Casimir bounds for spins 1 on a heptagonal prism

All 14 sites have spin s = 1. H = Σ J Sᵢ·Sⱼ over 21 bonds:
J = 2 on 1–2, 1–7, 2–3, 3–4, 4–5, 5–6, 6–7, 8–9, 8–14, 9–10, 10–11, 11–12, 12–13, 13–14
J = −1 on 1–8, 2–9, 3–10, 4–11, 5–12, 6–13, 7–14
Bound E₀, the lowest of its 4,782,969 energies, by splitting H into solvable pieces.

Bounds are rounded outwards (lower ones down, upper ones up). Gaps, the slack and its shares come from the printed numbers.

If H is a sum of pieces, E₀ is at least the sum of their lowest eigenvalues. S(A) sums the spins on the sites A, so S(A)² = Σ s(s+1) + 2Σ Sᵢ·Sⱼ. Two such spins of sizes a and b, coupled to c (written a ⊗ b → c), have S(A)·S(B) = [c(c+1) − a(a+1) − b(b+1)]/2. Images are under the 28 symmetries generated by (2 7)(3 6)(4 5)(9 14)(10 13)(11 12), (1 2 3 4 5 6 7)(8 9 10 11 12 13 14) and (1 8)(2 9)(3 10)(4 11)(5 12)(6 13)(7 14).

Minimizing each bond, E₀ ≥ −14×2×1×(1 + 1) − 7×1×1 = −63. That would need S₁·S(2,7) = −2×2 = −4, below its minimum −3.

A star is a site with some of its neighbours. A linear program shares the couplings among stars:
  S₁·S(2,7) ≥ −1×(2 + 1) = −3 [14 images]
  −S₁·S₈ ≥ −1×1 = −1; likewise S₂·S₉, S₃·S₁₀, S₄·S₁₁, S₅·S₁₂, S₆·S₁₃ and S₇·S₁₄
Pairs in several pieces get their full J: 2×1 = 2 on 1–2 (and pairs equivalent by symmetry). So E₀ ≥ −14×3 − 7×1 = −49. Bicliques such as S(1,9)·S(2,8) gain nothing.

Any state's mean energy bounds E₀ from above. A collinear state with 2, 4, 6, 9, 11, 13 down frustrates 1–7, 8–14 and gives −12×2 − 7×1 + 2×2 = −27. In a coupled state Sᵢ acts as gᵢS(A) (projection theorem), with g = 1 at first. Joining A to B adds the energy K times the product S(A)·S(B), where K = Σ J gᵢgⱼ over the bonds between them:
  Align S(1,8) to 2: g = 1/2, inner bonds −1×1 = −1.
  Align S(2,9) to 2: g = 1/2, inner bonds −1×1 = −1.
  Align S(3,10) to 2: g = 1/2, inner bonds −1×1 = −1.
  Align S(4,11) to 2: g = 1/2, inner bonds −1×1 = −1.
  Align S(12,14) to 2: g = 1/2.
  S(4,11) with S₅, 2 ⊗ 1 → 1: product (2 − 6 − 2)/2 = −3, K = 2×(1/2) = 1, energy −3; g scales by (6 − 3)/2 = 3/2 and −1/2.
  S(12,14) with S₁₃, 2 ⊗ 1 → 1: product (2 − 6 − 2)/2 = −3, K = 2×2×(1/2) = 2, energy −6; g scales by (6 − 3)/2 = 3/2 and −1/2.
  S₇ with S(12,13,14), 1 ⊗ 1 → 2: product (6 − 2 − 2)/2 = 1, K = −1×(3/4) = −0.75, energy −0.75; g scales by 1/2 and 1/2.
  S₆ with S(7,12,13,14), 1 ⊗ 2 → 1: product (2 − 2 − 6)/2 = −3, K = 2×(1/2) − 1×(−1/4) = 1.25, energy −3.75; g scales by (2 − 3)/2 = −1/2 and 3/2.
  S(1,8) with S(6,7,12,13,14), 2 ⊗ 1 → 1: product (2 − 6 − 2)/2 = −3, K = 2×(1/2)×(3/4) + 2×(1/2)×(9/16) = 1.3125, energy −3.9375; g scales by (6 − 3)/2 = 3/2 and −1/2.
  S(3,10) with S(4,5,11), 2 ⊗ 1 → 1: product (2 − 6 − 2)/2 = −3, K = 2×2×(1/2)×(3/4) = 1.5, energy −4.5; g scales by (6 − 3)/2 = 3/2 and −1/2.
  S(1,6,7,8,12,13,14) with S(2,9), 1 ⊗ 2 → 1: product (2 − 2 − 6)/2 = −3, K = 2×2×(1/2)×(3/4) = 1.5, energy −4.5; g scales by (2 − 3)/2 = −1/2 and 3/2.
  S(1,2,6,7,8,9,12,13,14) with S(3,4,5,10,11), 1 ⊗ 1 → 0: product (0 − 2 − 2)/2 = −2, K = 2×2×(3/4)×(3/4) + 2×(−1/8)×(1/4) − 1×(9/64)×(1/4) + 2×(−3/8)×(9/64) = 131/64, energy −131/32.
So E₀ ≤ −4×1 − 3 − 6 − 0.75 − 3.75 − 3.9375 − 2×4.5 − 131/32 = −1105/32, with S = 0.

method | certified E₀ | relative gap to −41.811
21 bonds | ≥ −63.000 | 51%
+ 56 stars | ≥ −49.000 | 17%
+ 7 bicliques | ≥ −49.000 | 17%
+ mixtures of S(A)², S(B)², S(A)·S(B) on pairs, ≤ 6 connected sites, stars or bicliques (<0.1 s) | ≥ −49.000 | 17%
SDP, ⟨O†O⟩ ≥ 0 for O linear in the spins (7 moments, <0.1 s) | ≥ −64.455 | 54%
SDP, O quadratic (194 moments, 0.2 s) | ≥ −42.919 | 2.7%
collinear | ≤ −27.000 | 35%
coupled | ≤ −34.531 | 17%
matrix-product state (80 multiplets kept, S = 0, 2 s) | ≤ −41.811 | 0

Uncertified ⟨Sᵢ·Sⱼ⟩, averaged over images, in the matrix-product state (coupled state in brackets): −1.298 (−1.039) on 1–2, 0.781 (0.776) on 1–8. The last split's slack, −41.811 + 49 = 7.189, divides among its pieces by how far their means in that state (from unrounded correlations) exceed their minima:
piece | mean | minimum | share with images
S₁·S(2,7) | −2.596 | −3 | 79%
−S₁·S₈ | −0.78 | −1 | 21%